The third gap of the optical superlattice −4 cos 2x + 4 cos 6x

An atom on the infinite line has H = −d²/dx² + V with V = −4 cos 2x + 4 cos 6x, of period π, in recoil units. Bound the gap between bands 3 and 4.

Bounds are rounded outwards (lower ones down, upper ones up). Percentages, and bounds on the gap for this V, come from the printed numbers.

V is even, so by Floquet theory gap n lies between the levels aₙ and bₙ that grow out of cos nx and sin nx. Here they are a₃ and b₃, of antiperiod π. Subdividing the period proves V ≥ v = −6.16, against −8 from the amplitudes alone.

a₃ is the second level among cos x, cos 3x, cos 5x, …, where
V cos x = −2 cos x − 2 cos 3x + 2 cos 5x + 2 cos 7x
V cos 3x = −2 cos x + 2 cos 3x − 2 cos 5x + 2 cos 9x
V cos 5x = 2 cos x − 2 cos 3x − 2 cos 7x + 2 cos 11x
Twice the mean of f(H − E)g, for f and g up to cos 5x, is the matrix

  [−1 − E, −2, 2]
  [−2, 11 − E, −2]
  [2, −2, 25 − E]

At E = 10.96 its pivots in Gaussian elimination (exact in sign) are −12.0, 0.374 and −0.179. As two are negative, min–max gives a₃ < 10.96. On the omitted waves H − E ≥ q² + v − E, where q ≥ 7 is the wave number. So the Schur complement is at least the matrix minus Σ uuᵀ/(q² + v − E), with u each wave's column of couplings. For the lower bound take E = 10.88:

omitted | u | denominator
cos 7x | (2, 0, −2) | 49 − 6.16 − 10.88 = 31.96
cos 9x | (0, 2, 0) | 81 − 6.16 − 10.88 = 63.96
cos 11x | (0, 0, 2) | 121 − 6.16 − 10.88 = 103.96

The entries that change are
(1, 1): −11.88 − 4/31.96 ≈ −12.00516
(1, 3): 2 + 4/31.96 ≈ 2.12516
(2, 2): 0.12 − 4/63.96 ≈ 0.05746
(3, 3): 14.12 − 4/31.96 − 4/103.96 ≈ 13.95637

The pivots become −12.0, 0.391 and 0.147. As only one is negative, a₃ ≥ 10.88.

b₃ is the second level among sin x, sin 3x, sin 5x, …, where
V sin x = 2 sin x − 2 sin 3x − 2 sin 5x + 2 sin 7x
V sin 3x = −2 sin x − 2 sin 3x − 2 sin 5x + 2 sin 9x
V sin 5x = −2 sin x − 2 sin 3x − 2 sin 7x + 2 sin 11x
Up to sin 5x the matrix is

  [3 − E, −2, −2]
  [−2, 7 − E, −2]
  [−2, −2, 25 − E]

At E = 7.77 its pivots are −4.77, 0.0686 and −1.60. As two are negative, b₃ < 7.77. For the lower bound take E = 7.69:

omitted | u | denominator
sin 7x | (2, 0, −2) | 49 − 6.16 − 7.69 = 35.15
sin 9x | (0, 2, 0) | 81 − 6.16 − 7.69 = 67.15
sin 11x | (0, 0, 2) | 121 − 6.16 − 7.69 = 107.15

The entries that change are
(1, 1): −4.69 − 4/35.15 ≈ −4.80380
(1, 3): −2 + 4/35.15 ≈ −1.88620
(2, 2): −0.69 − 4/67.15 ≈ −0.74957
(3, 3): 17.31 − 4/35.15 − 4/107.15 ≈ 17.15887

The pivots become −4.80, 0.0831 and 0.145. As only one is negative, b₃ ≥ 7.69.

So 3.11 ≤ a₃ − b₃ ≤ 3.27. With other numbers of waves in each sector:

waves | b₃ | a₃ | uncertainty/gap | time
2 | [7.66, 7.83] | [10.63, 11.33] | 27% | 2 ms
3 | [7.690, 7.765] | [10.883, 10.956] | 4.6% | 2 ms
4 | [7.696, 7.745] | [10.887, 10.947] | 3.4% | 2 ms
5 | [7.70041, 7.70071] | [10.8920, 10.8935] | 0.056% | 2 ms
6 | [7.700424, 7.700450] | [10.892160, 10.892183] | 0.0015% | 2 ms
7 | [7.700425, 7.700437] | [10.892160, 10.892176] | 0.00088% | 2 ms

The gap therefore lies in [3.191723, 3.191751]. Against a₃ ≈ 10.89216 (from a more precise calculation), the upper bound from three waves, 10.95554, is 0.06338 too high and the lower one, 10.88383, is 0.00833 too low. Using the smallest denominator throughout would leave it 0.07019 too low. Aronszajn's projection of V − v on the same waves leaves it 0.00693 too low.

Perturbatively, a₃ − b₃ is about twice the amplitude for scattering from wave number −3 to 3. Keeping only forward steps:
−3 → −1 → 1 → 3: (−2)×(−2)×(−2)/(8×8) ≈ −0.125
−3 → 3: 2
Twice their sum is about 3.75, which is 1.17 times the true value.

Changing one amplitude:

amplitude of cos 6x | a₃ − b₃
−4 | [−3.72, −3.71]
0 | [−0.230, −0.229]
2 | [1.48, 1.49]
4 | [3.19, 3.20]
8 | [6.56, 6.57]
12 | [9.92, 9.93]

The change of sign proves that gap 3 closes for some amplitude between 0 and 2.